Zero-point energy of HSeBr with the exact kinetic energy

In HSeBr, let ρ₁ and ρ₂ be the vectors from the central Se to H and Br, in units of 1.474 and 2.348 Å, and θ the angle between them. Put uᵢ = 1/|ρᵢ|, zᵢ = 1 − uᵢ and d = cos θ + 0.077. With the commonest isotopes and the centre of mass removed, in cm⁻¹,

H = −7.699∇₁² − 0.03875∇₂² − (0.3116∇₁ + 0.1956∇₂)² + V₁ + V₂ + (7.699u₁² + 0.03875u₂²)(2320d² + 220d³) + W,
V₁ = 183000z₁² − 57000z₁³ + 30000z₁⁶,
V₂ = 288000z₂² − 667000z₂³ + 1×10⁸ z₂⁶,
W = 490z₁z₂ + 6000z₁u₁d − 20000z₂u₁d.

The potential was fitted to B3LYP/def2-TZVPP gradients near equilibrium, except for the sixth powers, which were added to keep each Vᵢ above most of its quadratic term. The rounded numbers define H. Bound the lowest of its levels E₀ ≤ E₁ ≤ … with zero angular momentum. All claims are about this model, not about experiment.

Bounds, including any figure marked "at least", are rounded outwards (lower ones down, upper ones up), and the coefficients of inequalities in the safe direction. Gaps and percentages come from the printed bounds.

Three steps lead to a solvable operator below H. The term with the sum of gradients is the central Se atom's kinetic energy, which is nonnegative and is dropped. By Sturm's theorem V₁ ≥ 149000z₁² and V₂ ≥ 228000z₂². And completing squares, 490z₁z₂ ≥ −58.7z₁² − 1030z₂², 6000z₁u₁d ≥ −5710z₁² − 205·7.699u₁²d² and −20000z₂u₁d ≥ −63400z₂² − 205·7.699u₁²d²; the bend on the other bond is lowered by the same 410d², to match.

At zero angular momentum ψ depends only on the lengths ρᵢ and on c = cos θ, and on ρ₁ρ₂ψ each −∇ᵢ² acts as −∂²/∂ρᵢ² + uᵢ²L², with L² = −∂_c(1 − c²)∂_c. What is left therefore separates, since both bonds see the same angular operator L² + 1910d² + 220d³. Its lowest levels λ are at least 42.8 and 128.83, as found in Legendre polynomials with the potential among high degrees replaced by its minimum.

Each bond is then a Kratzer problem k(−∂²/∂ρ² + λu²) + Dz², with levels D(1 − g/n²) for g = D/k and n = v + ½ + √(g + λ + ¼), v = 0, 1, …. For Se–H, k = 7.699 and D = 149000 − 58.7 − 5710 = 143231.3, so g ≈ 18603.9 and the lowest has n − √g ≈ 0.657721 and an energy of at least 1371.43. For Se–Br, k = 0.03875 and D = 228000 − 1030 − 63400 = 163570, so g ≈ 4221160 and the lowest has n − √g ≈ 0.510477 and an energy of at least 81.25. Adding the two bonds' energies at the same λ, for quanta (v₁, v₂, angular), gives E₀ ≥ 1452.68 from (0, 0, 0), E₁ ≥ 1611.67 from (0, 1, 0), E₂ ≥ 1770.43 from (0, 2, 0) and E₃ ≥ 1928.96 from (0, 3, 0) (100 ms).

That bound on E₀ is 245 under the best upper bound below, or 14% of E₀. In the best trial state below (uncertified), the central atom's kinetic energy accounts for 46 of it, the lowered stretching curves for 124 and the cross terms for 65; the other 10 is gained by relaxing the state.

Temple's inequality needs a bound on E₁ above E₀ ≈ 1698.2, and 1611.67 is below it. Call the separable operator H₀. The levels of H₀ + t(H − H₀) rise with t, so a lower bound at one t holds at all larger t, and for H. If at some t a level's Ritz value is under the known bound on the next, Lehmann's method bounds that level and all lower ones from below. Starting from the separable state (0, 3, 0), with 520 functions (30 s):

t | known | Ritz value of the level beneath, at this t | new bounds
0.28 | E₃ ≥ 1928.96 | 1917.6 | E₂ ≥ 1917.5
0.76 | E₂ ≥ 1917.5 | 1902.1 | E₁ ≥ 1902.1

Now take ρ₁^153.5 exp(−153ρ₁) ρ₂^1935.7 exp(−1934ρ₂) (1 − cos θ)^26(1 + cos θ)^22 times a polynomial in ρ₁, ρ₂ and cos θ. All integrals are rational multiples of its norm (4.1 s). The Ritz energy ε is an upper bound, and with E₁ ≥ 1902.1 and the variance σ², Temple's lower bound is ε − σ²/(1902.1 − ε), provided that the denominator is positive.

degree | functions | ε | σ² | Temple's bound | gap/E₀
0 | 1 | 1702 | 4937 | 1676 | 1.5%
2 | 10 | 1698.5 | 1051 | 1693.2 | 0.31%
4 | 35 | 1698.17 | 24.40 | 1698.04 | 0.0077%
6 | 84 | 1698.1629 | 1.986 | 1698.1531 | 0.00058%
8 | 165 | 1698.1625 | 0.2125 | 1698.1614 | 6.5×10⁻⁵%
10 | 286 | 1698.16243 | 0.02853 | 1698.16228 | 8.8×10⁻⁶%

So 1698.16228 ≤ E₀ ≤ 1698.16243 for HSeBr. The harmonic frequencies of this H are 2389.6, 746.8 and 294.9, and half their sum, 1715.65, is too high by at least 17. The best state has ⟨z₁⟩ = 0.0100, ⟨z₂⟩ = 0.00133 and ⟨d⟩ = −0.0029, uncertified.

Gaps and ratios use the printed bounds unless stated. Intermediate decimals and uncertified values are each rounded from full precision, but the half sum and the gain from relaxing use the printed ones. The final lower bound is the row of degree 10.